Relaxation rate of a facilitated spin chain with a softened constraint

In equilibrium the sites of an infinite chain independently hold 0 or 1, with probabilities 2/3 and 1/3. Site i is redrawn at rate 1 if at least one of the sets {i − 1, i + 3} and {i − 1, i + 1, i + 2} holds only 1's, and at rate 1/10 otherwise. Bound the generator's gap Δ.

All bounds are rounded outwards (lower ones down, upper ones up). The percentage width comes from the printed bounds, as does the percentage after “at least”, which is rounded down.

Minus the generator is H = Σhᵢ, where hᵢ = g(1 − average over site i), and the rate g depends on the context, which is written with a dot for that site. Comparison with independent sites gives Δ ≥ 1/10.

On 2 free sites (in parentheses) between fixed ones, the nonzero blocks of H are
0(00,01,10,11)000 (and 3 more with this spectrum): [[2,−1,−1,0], [−2,3,0,−1], [−2,0,3,−1], [0,−2,−2,4]]/30, eigenvalues 0, 1/10 (×2), 1/5
0(00,01,10,11)001 (and 6 more with this spectrum): [[2,−1,−1,0], [−2,3,0,−1], [−2,0,12,−10], [0,−2,−20,22]]/30, characteristic polynomial x(10x − 1)(50x² − 60x + 7), eigenvalues 0, 1/10, (6 − √22)/10, (6 + √22)/10
1(00,01,10,11)010: [[11,−1,−10,0], [−2,12,0,−10], [−20,0,21,−1], [0,−20,−2,22]]/30, eigenvalues 0, 1/10, 1, 11/10
1(00,01,10,11)011 (and 2 more with this spectrum): [[11,−1,−10,0], [−2,12,0,−10], [−20,0,30,−10], [0,−20,−20,40]]/30, characteristic polynomial x(x − 1)(10x² − 21x + 5), eigenvalues 0, (21 − √241)/20, 1, (21 + √241)/20
1(00,01,10,11)101: [[2,−1,−1,0], [−2,12,0,−10], [−2,0,12,−10], [0,−20,−20,40]]/30, characteristic polynomial x(5x − 2)(5x² − 9x + 1), eigenvalues 0, (9 − √61)/10, 2/5, (9 + √61)/10

On 3 free sites, the slowest blocks of H are
0(000,001,010,011,100,101,110,111)000: [[3,−1,−1,0,−1,0,0,0], [−2,4,0,−1,0,−1,0,0], [−2,0,4,−1,0,0,−1,0], [0,−2,−2,5,0,0,0,−1], [−2,0,0,0,4,−1,−1,0], [0,−2,0,0,−2,5,0,−1], [0,0,−2,0,−2,0,5,−1], [0,0,0,−2,0,−2,−2,6]]/30, eigenvalues 0, 1/10 (×3), 1/5 (×3), 3/10
0(000,001,010,011,100,101,110,111)001 (and 1 more with this spectrum): [[3,−1,−1,0,−1,0,0,0], [−2,4,0,−1,0,−1,0,0], [−2,0,13,−10,0,0,−1,0], [0,−2,−20,23,0,0,0,−1], [−2,0,0,0,4,−1,−1,0], [0,−2,0,0,−2,5,0,−1], [0,0,−2,0,−2,0,14,−10], [0,0,0,−2,0,−2,−20,24]]/30, characteristic polynomial x(10x − 1)²(5x − 1)(50x² − 60x + 7)(100x² − 140x + 27), eigenvalues 0, 1/10 (×2), (6 − √22)/10, 1/5, (7 − √22)/10, …

Upper bounds. A test function Σₓe^(ikx)uₓ gives Δ ≤ f/S, its Dirichlet form over its variance, per site. Below, [w] is 1 where the string w occurs and 0 elsewhere. For u = [0000] at k = 0, f sums probability × rate × |change|² over one direction of each move that contributes: 000(1→0)000 64/2187 × 1/15 × 16; 000(1→0)001 32/2187 × 1/15 × 9; 000(1→0)01 16/729 × 1/15 × 4; 000(1→0)1 8/243 × 1/15 × 1; 100(1→0)000 32/2187 × 1/15 × 9; 100(1→0)001 16/2187 × 1/15 × 4; 100(1→0)01 8/729 × 1/15 × 1; 10(1→0)000 16/729 × 1/15 × 4; 10(1→0)001 8/729 × 1/15 × 1; 1(1→0)000 8/243 × 1/15 × 1. S is the Fourier sum of the covariances at all distances, and both come from unrounded values. The best few distinct bounds from each length of string, with k the best multiple of π/2 or π/3 for each u:
u | mean | covariance at distance 0, 1, … | k | S | f | Δ ≤
[0] | 2/3 | 2/9 | 0 | 2/9 | 4/81 | 2/9
[00] | 4/9 | 20/81, 8/81 | 0 | 4/9 | 26/405 | 13/90
[01] | 2/9 | 14/81, −4/81 | π | 22/81 | 2/45 | 9/55
[000] | 8/27 | 152/729, 80/729, 32/729 | 0 | 376/729 | 272/3645 | 34/235
[001] | 4/27 | 92/729, −16/729, −16/729 | π/2 | 124/729 | 106/3645 | 53/310
[0000] | 16/81 | 1040/6561, 608/6561, 320/6561, 128/6561 | 0 | 3152/6561 | 448/6561 | 28/197
[00000] | 32/243 | 0.114, 0.0704, 0.0412, 0.0217, … | 0 | 0.398 | 0.0640 | 0.161
[000000] | 64/729 | 0.0801, 0.0508, 0.0313, 0.0183, … | 0 | 0.308 | 0.0558 | 0.182
Optimizing u on 2, 3, 7, 9 sites (2, 4, 64, 256 parameters, 0.4 s) gives Δ ≤ 0.1441, 0.140, 0.1203, 0.1201 at k = 0.

Lower bounds. Let εₘ be the least nonzero level of m consecutive terms with the worst fixed boundary. Terms more than 3 apart commute, so their products are ≥ 0, and ‖h‖ ≤ 1. Squaring the block and adding its translates, as Knabe did, then gives Δ ≥ (mεₘ − 3²)/(m − 3), which no length below makes positive. More flexibly, a semidefinite program makes Σᵢⱼhᵢhⱼ/(m − |i − j|) − γΣhᵢ/m + Y⊗1 − 1⊗Y ≥ 0 on the block, where Y acts on the excited states of m − 1 terms, within each class of strings that they connect. Over all translates Y cancels and only distant products are missing, so H² ≥ γH and Δ ≥ γ.
m | largest matrix | εₘ ≥ | that boundary | unknowns in Y | γ | seconds
4 | 16 | 1/10 | 0…000 | 448 | 0.0851 | 0.1
5 | 32 | 1/10 | 0…000 | 1920 | 0.1151 | 2
6 | 64 | 1/10 | 0…000 | 7936 | 0.1188 | 50
7 | 128 | 0.099999 | 0…000 | – | not run | 0.1
8 | 256 | 0.099999 | 0…000 | – | not run | 0.5

What mattered at m = 5. Each version of that inequality is limited by a worst block state (uncertified), whose products at distance 0, 1, … add up to about the best γ, in units of its energy. With Y = 0 it has 63, 10, 6, 21, <1% of its energy on successive terms (averaged over degenerate states), whereas Y forces equal shares.
version | % of its energy in the leading contexts | products by distance | γ
Y = 0 | 1·011: 35, 1·010: 19, 1·000: 14, 1·111: 5, the rest: 27 | 0.537, 0.008, 0.003, −0.630, 0.002 | none
no products beyond distance 3 | 0·000: 23, 1·000: 12, 0·010: 11, 0·001: 10, the rest: 44 | 0.2114, −0.0461, −0.0083, −0.0572 | 0.0998
full | 0·000: 33, 0·010: 11, 0·001: 11, 1·000: 11, the rest: 34 | 0.175, −0.029, −0.005, −0.032, 0.006 | 0.1151

So 0.1188 ≤ Δ ≤ 0.1201, a width of 1.1% of the upper bound. The level ε₈ ≤ 0.100001, with 45, ≈0, ≈0, ≈0, ≈0, ≈0, 22, 33% of its energy on successive terms (averaged over its degenerate states), lies at least 15% below Δ: the ends put it inside the bulk gap.